The saturation field of a spin-½ Heisenberg strip with three sites, one square and one hexagon per cell

Each cell n ∈ ℤ has spins aₙ, bₙ and cₙ of length ½ (ħ = 1), and

H = H₀ − h Sᶻ_total, with H₀ = Σₙ [−0.5 (aₙ·bₙ + bₙ·cₙ) + aₙ·bₙ₊₁ + bₙ·cₙ₊₁ + cₙ·aₙ₊₂].

Bracket h_sat, the least h at which the polarized state is a ground state.

Bounds are rounded outwards (lower ones down, upper ones up), but values after ≈ are rounded to the nearest.

The polarized state has ⟨H₀⟩ = −2 × 0.5 × 1/4 + 3 × 1/4 = 0.5 per cell. A magnon (one spin lowered by a step) of momentum k costs an eigenvalue of h + T, where the Hermitian matrix T has

T_aa = −0.75, T_bb = −0.5, T_cc = −0.75, T_ab = −0.25 + 0.5 e^(ik), T_ac = 0.5 e^(−2ik), T_bc = −0.25 + 0.5 e^(ik).

With u = cos k, det(h + T) = h³ − 2h² + 0.5uh + 0.4375h + 2u⁴ − u³ − 1.875u² + 0.375u + 0.5. This is h(h − 0.75)(h − 1.25) at k = 0 and (h − 1.25)(h² − 0.75h − 1) at k = π. Over all k, the largest root in h occurs at k ≈ 0.737π. Below it a magnon lowers the energy, so h_sat ≥ h₁ ≈ 1.9164396.

For each spin let ν = ½ − Sᶻ and β = S⁺. Then, summing the quadratic form over sites, H = const + β†(h + T)β + V, with

V = Σₙ [−0.5 [ν(aₙ)ν(bₙ) + ν(bₙ)ν(cₙ)] + ν(aₙ)ν(bₙ₊₁) + ν(bₙ)ν(cₙ₊₁) + ν(cₙ)ν(aₙ₊₂)].

Magnons attract through ν(aₙ)ν(bₙ) and ν(bₙ)ν(cₙ), so h₁ might not suffice.

From above, H is the sum of the translates of

K = −(1/4) (a₂·b₂ + a₃·b₃ + b₁·c₁ + b₂·c₂) + a₂·b₃ + b₁·c₂ + c₁·a₃ − h[(1/2) (aᶻ₂ + aᶻ₃ + cᶻ₁ + cᶻ₂) + (1/3) (bᶻ₁ + bᶻ₂ + bᶻ₃)],

whose polarized state lies below all its states with 1, 2, 3 and 4 magnons beyond h ≈ 2.2812, 2.264, 2.160 and 1.673 respectively (no larger number needs more than the highest of these), so h_sat ≤ 2.282. Adding to K the best terms that cancel between translates gives 1.91644.

So 1.91643 ≤ h_sat ≤ 1.91644, which is within 0.00001 of h₁. The upper bound comes from K with the best terms added, by a separate certificate that is not printed.

With coupling g on aₙ·bₙ₊₁ + bₙ·cₙ₊₁ + cₙ·aₙ₊₂, the cluster b₁…a₄ confirms each h₁ as h_sat to 0.00001:

g | h₁ | reached at
0.25 | 0.4424 | k ≈ 0.713π
0.5 | 0.9271 | k ≈ 0.727π
1.5 | 2.9122 | k ≈ 0.741π
2 | 3.9099 | k ≈ 0.743π
3 | 5.9075 | k ≈ 0.745π